Ranking seven arrangements of HeH₅⁵⁺ at R = 2 bohr

Two electrons (three for doublets and quartets) move in the continuum around fixed charges Z = 2, 1, 1, 1, 1 and 1. In atomic units Ĥ is the sum of h = −∇²/2 − ΣZ/r for each electron and the Coulomb energies among the electrons and among the centres. With R = 2, the shapes are:
(a) He, H(1), H(2), H(3), H(4) and H(5) go round a regular hexagon of side R (C2v, in the yz plane)
(b) H(2) and H(3) are the poles of a trigonal bipyramid and He, H(4) and H(5) its equator, all at a distance R from H(1) at its centre (C2v, with H(2) at (0, 2.00, −0.29))
(c) He and H(2) are the poles of a trigonal bipyramid and H(3), H(4) and H(5) its equator, all at a distance R from H(1) at its centre (C3v)
(d) H(1) and H(2) are the poles of a trigonal bipyramid and H(3), H(4) and H(5) its equator, all at a distance R from He at its centre (D3h)
(e) H(1), He and H(2) are one row of a square grid of spacing R, and H(3), H(4) and H(5) lie beside them in that order (C2v, in the yz plane)
(f) H(1), H(2) and H(3) form an equilateral triangle of side 2R, and He, H(4) and H(5) are the midpoints of the sides opposite them, in that order (C2v, in the yz plane)
(g) He, H(1) and H(2) form an equilateral triangle of side 2R, and H(3), H(4) and H(5) are the midpoints of the sides opposite them, in that order (C2v, in the yz plane)
How are their lowest singlets, triplets, doublets and quartets ordered?

Bounds are rounded outwards (lower ones down, upper ones up). Widths come from the printed bounds.

Each shape's own Coulomb energy, and certified bounds on its lowest one-electron levels, are:

shape | centres' energy | lower bounds on the levels of h
(a) | 4·1/2 + 2·2/2 + 4·1/3.464 + 2·2/3.464 + 2·1/4 + 2/4 ≈ 7.309 | 1a₁ −3.869, 2a₁ −2.931, 1b₂ −2.786
(b) | 4·1/2 + 2/2 + 4·1/2.828 + 2·2/2.828 + 1/3.464 + 2·2/3.464 + 1/4 ≈ 7.522 | 1a₁ −3.867, 2a₁ −3.278, 1b₂ −2.699
(c) | 4·1/2 + 2/2 + 3·1/2.8284 + 3·2/2.8284 + 3·1/3.4641 + 2/4 ≈ 7.548 | 1a₁ −3.891, 2a₁ −3.276, 1e −2.638
(d) | 5·2/2 + 6·1/2.8284 + 3·1/3.4641 + 1/4 ≈ 8.237 | 1a₁′ −4.503, 1a₂″ −2.912, 1e′ −2.845
(e) | 4·1/2 + 3·2/2 + 2·1/2.828 + 2·2/2.828 + 2·1/4 + 2·1/4.472 ≈ 8.069 | 1a₁ −4.243, 2a₁ −3.110, 1b₂ −2.970
(f) | 5·1/2 + 4·2/2 + 2·1/3.464 + 2/3.464 + 3·1/4 ≈ 8.405 | 1a₁ −4.338, 2a₁ −3.264, 1b₂ −3.034
(g) | 7·1/2 + 2·2/2 + 2·1/3.464 + 2/3.464 + 1/4 + 2·2/4 ≈ 7.905 | 1a₁ −3.886, 2a₁ −3.337, 1b₂ −2.866

The electrons' repulsion is positive, so filling those levels gives a lower bound, called bare. Bazley's bound restores part of the repulsion, by the Cauchy–Schwarz inequality 1/r₁₂ ≥ (Q r₁₂ Q)⁻¹ on a set Q of orbital pairs. Correlated Gaussians give the upper bound. If that lies below Bazley's bound ρ on the next level of the same symmetry (or a later one, if several are treated together), their residual, weighted by the inverse kinetic energy, gives a third lower bound (Temple and Lehmann). The lowest singlet has no node and so is totally symmetric, while for other spins the lower bounds are taken over every symmetry and Gaussians are tried in the likeliest. The leading configurations' weights are uncertified. Energies below include the centres' own, unrounded. Each enclosure's width is divided by the difference between the table's highest and lowest upper bounds, and braces group chains of overlapping enclosures.

singlet | lowest found | bare | Bazley | best enclosure | width
(a) | ¹A₁ (1a₁)² 79% | −0.429 | 0.486 | [0.584997, 0.585281] | 0.048%
(b) | ¹A₁ (1a₁)² 69% | −0.213 | 0.569 | [0.61273, 0.61445] | 0.29%
(c) | ¹A₁ (1a₁)² 71% | −0.234 | 0.575 | [0.60528, 0.60700] | 0.29%
(d) | ¹A₁′ (1a₁′)² 93% | −0.769 | 0.257 | [0.3396070, 0.3396616] | 0.0093%
(e) | ¹A₁ (1a₁)² 88% | −0.418 | 0.553 | [0.620586, 0.620712] | 0.021%
(f) | ¹A₁ (1a₁)² 88% | −0.272 | 0.682 | [0.74563, 0.74670] | 0.18%
(g) | ¹A₁ (1a₁)² 65% | 0.132 | 0.896 | [0.92405, 0.92750] | 0.59%

So (d) < (a) < (c) < (b) < (e) < (f) < (g), with (d) the lowest of these by at least 0.2453354. Of 21 comparisons with the upper bounds, the bare bounds settle 0, Bazley's 15 and the best 21. Without the centres' energy the order is (d) < (f) < (e) < (g) < (c) < (b) < (a).

triplet | lowest found | bare | Bazley | best enclosure | width
(a) | ³A₁ 1a₁ 2a₁ 95% | 0.509 | 0.870 | [0.886405, 0.886805] | 0.074%
(b) | ³A₁ 1a₁ 2a₁ 98% | 0.376 | 0.815 | [0.8279216, 0.8279985] | 0.014%
(c) | ³A₁ 1a₁ 2a₁ 98% | 0.381 | 0.824 | [0.830620, 0.831401] | 0.14%
(d) | ³A₂″ 1a₁′ 1a₂″ 98% | 0.822 | 1.355 | [1.3705167, 1.3706123] | 0.018%
(e) | ³A₁ 1a₁ 2a₁ 98% | 0.715 | 1.196 | [1.208287, 1.208638] | 0.065%
(f) | ³A₁ 1a₁ 2a₁ 98% | 0.802 | 1.290 | [1.29897, 1.30057] | 0.29%
(g) | ³A₁ 1a₁ 2a₁ 97% | 0.681 | 1.088 | [1.09639, 1.09773] | 0.25%

So (b) < (c) < (a) < (g) < (e) < (f) < (d), with (b) the lowest of these by at least 0.0026215. Of 21 comparisons with the upper bounds, the bare bounds settle 0, Bazley's 20 and the best 21. Without the centres' energy the order is (f) < (d) < (e) < (g) < (c) < (b) < (a).

doublet | lowest found | bare | Bazley | best enclosure | width
(a) | ²A₁ | −3.360 | −1.718 | [−1.710, −1.587] | 67%
(c) | ²A₁ | −3.510 | −1.685 | [−1.685, −1.604] | 44%
(d) | ²A₂″ | −3.681 | −1.607 | [−1.5667, −1.5096] | 31%
(e) | ²A₁ | −3.528 | −1.562 | [−1.562, −1.464] | 54%
(f) | ²A₁ | −3.536 | −1.564 | [−1.5627, −1.4709] | 50%
(g) | ²A₁ | −3.205 | −1.497 | [−1.497, −1.421] | 42%

No doublet was sought for (b). For the others {(a), (c)} < {(d), (f), (e), (g)}. Within braces, (d) lies below (g). Of 15 comparisons with the upper bounds, the bare bounds settle 0, Bazley's 7 and the best 9. Without the centres' energy the order is (f) < (d) < (e) < (g) < (c) < (a).

quartet | lowest found | bare | Bazley | best enclosure | width
(a) | ⁴B₂ | −2.277 | −1.171 | [−1.171, −1.1340] | 6.1%
(c) | ⁴E | −2.257 | −1.003 | [−1.003, −0.979] | 4.0%
(d) | ⁴E″ | −2.023 | −0.557 | [−0.557, −0.5292] | 4.6%
(e) | ⁴B₂ | −2.255 | −0.932 | [−0.932, −0.9063] | 4.2%
(f) | ⁴B₂ | −2.232 | −0.821 | [−0.821, −0.7962] | 4.1%
(g) | ⁴B₂ | −2.185 | −0.973 | [−0.973, −0.9489] | 4.0%

No quartet was sought for (b). For the others (a) < (c) < (g) < (e) < (f) < (d), with (a) the lowest of these by at least 0.1310. Of 15 comparisons with the upper bounds, the bare bounds settle 0, Bazley's 15 and the best 15. Without the centres' energy the order is (f) < (e) < (g) < (d) < (c) < (a).